Four strictly correlated electrons in a row of two Gaussian dots

On a continuous line, the density ρ is a sum of normalized peaks, with weights 2 for exp(−0.5x²) and 2 for exp(−0.25(x − 3)²). Pairs at distance d repel with w = 1/d. V is the least mean repulsion of any plan, a joint distribution of the four positions with density ρ.

Bounds on the repulsion are rounded outwards (lower ones down, upper ones up), but the terms of a sum to the nearest. Gaps come from the printed numbers.

Let N(x) be the mean number to the left of x. For falling, convex w, Seidl's plan is optimal (Colombo, De Pascale and Di Marino): draw t uniformly from (0, 1), and put the electrons where N(x) = t, t + 1, t + 2 and t + 3. It keeps the count in every interval as steady as whole numbers allow. Here the electrons' territories meet at x = −0.04, 1.24 and 3.00.

To bound its energy, cut t into K equal slices. Since w is convex, a pair's mean repulsion in a slice is at least w at its mean distance (Jensen), and at most the chord of w there, drawn across all distances that the positions' ranges allow (w at the least, if they are unbounded). For K = 5, with the chords from unrounded positions:
t | ranges of the positions | mean positions | repulsion ≥ | ≤
0 to 0.2 | −∞ to −1.29, −0.04 to 0.19, 1.24 to 1.58, 3.00 to 3.36 | −1.76, 0.08, 1.41, 3.18 | 0.543 + 0.315 + 0.202 + 0.752 + 0.323 + 0.565 ≥ 2.70 | 3.13
0.2 to 0.4 | −1.29 to −0.85, 0.19 to 0.43, 1.58 to 1.94, 3.36 to 3.74 | −1.05, 0.31, 1.76, 3.55 | 0.735 + 0.356 + 0.217 + 0.690 + 0.309 + 0.559 ≥ 2.86 | 2.98
0.4 to 0.6 | −0.85 to −0.54, 0.43 to 0.67, 1.94 to 2.30, 3.74 to 4.19 | −0.69, 0.55, 2.12, 3.96 | 0.806 + 0.356 + 0.215 + 0.637 + 0.293 + 0.543 ≥ 2.85 | 2.96
0.6 to 0.8 | −0.54 to −0.28, 0.67 to 0.94, 2.30 to 2.66, 4.19 to 4.81 | −0.41, 0.81, 2.48, 4.48 | 0.820 + 0.346 + 0.204 + 0.599 + 0.272 + 0.500 ≥ 2.74 | 2.85
0.8 to 1 | −0.28 to −0.04, 0.94 to 1.24, 2.66 to 3.00, 4.81 to ∞ | −0.16, 1.09, 2.83, 5.48 | 0.800 + 0.334 + 0.177 + 0.575 + 0.228 + 0.377 ≥ 2.49 | 2.82

Averaging over the slices, with the last upper bound standing for V in gap/V:
K | V ≥ | V ≤ | gap/V | time
1 | 2.68 | no bound | – | 0.02 s
2 | 2.71 | 4.16 | 53% | 0.01 s
5 | 2.728 | 2.948 | 8.0% | 0.02 s
20 | 2.7371 | 2.7562 | 0.70% | 0.08 s
100 | 2.73811 | 2.73974 | 0.060% | 0.4 s
500 | 2.738205 | 2.738392 | 0.0068% | 2 s

The dual certificate is the Kantorovich potential u, whose slope at x is the leftward force from the other electrons when one is at x. With u(−∞) = 0, uncertified and from unrounded positions:
x | ρ | N(x) | the others | u′ | u
−2.5 | 0.035 | 0.013 | 0.0, 1.3, 3.0 | 0.27 | 0.85
−2 | 0.11 | 0.046 | 0.0, 1.3, 3.1 | 0.38 | 1.01
−1.5 | 0.26 | 0.135 | 0.1, 1.5, 3.2 | 0.54 | 1.24
−1 | 0.49 | 0.322 | 0.3, 1.8, 3.6 | 0.74 | 1.56
−0.5 | 0.73 | 0.630 | 0.7, 2.4, 4.3 | 0.85 | 1.96
0 | 0.86 | 1.034 | −2.1, 1.3, 3.1 | 0.48 | 2.36
0.5 | 0.82 | 1.460 | −0.8, 2.0, 3.9 | −0.13 | 2.42
1 | 0.69 | 1.840 | −0.2, 2.7, 5.0 | −0.26 | 2.30
1.5 | 0.58 | 2.155 | −1.4, 0.1, 3.3 | −0.34 | 2.15
2 | 0.55 | 2.434 | −0.8, 0.5, 3.8 | −0.25 | 2.00
2.5 | 0.57 | 2.711 | −0.4, 0.8, 4.5 | −0.22 | 1.89
3 | 0.57 | 2.997 | 0.0, 1.2, 7.2 | −0.37 | 1.75
3.5 | 0.53 | 3.276 | −1.1, 0.3, 1.7 | −0.46 | 1.52
4 | 0.44 | 3.520 | −0.7, 0.6, 2.2 | −0.43 | 1.30
4.5 | 0.32 | 3.711 | −0.4, 0.8, 2.5 | −0.37 | 1.10
5 | 0.21 | 3.843 | −0.2, 1.0, 2.7 | −0.29 | 0.94
5.5 | 0.12 | 3.923 | −0.1, 1.1, 2.9 | −0.23 | 0.81
6 | 0.059 | 3.966 | −0.1, 1.2, 2.9 | −0.18 | 0.71
6.5 | 0.026 | 3.987 | −0.1, 1.2, 3.0 | −0.14 | 0.63

Moving the peaks, with their shapes fixed (K = 200):
centres | V ≥ | V ≤
0, 1.5 | 3.88088 | 3.88168
0, 2.25 | 3.26630 | 3.26700
0, 4.5 | 2.10397 | 2.10452
0, 6 | 1.81363 | 1.81415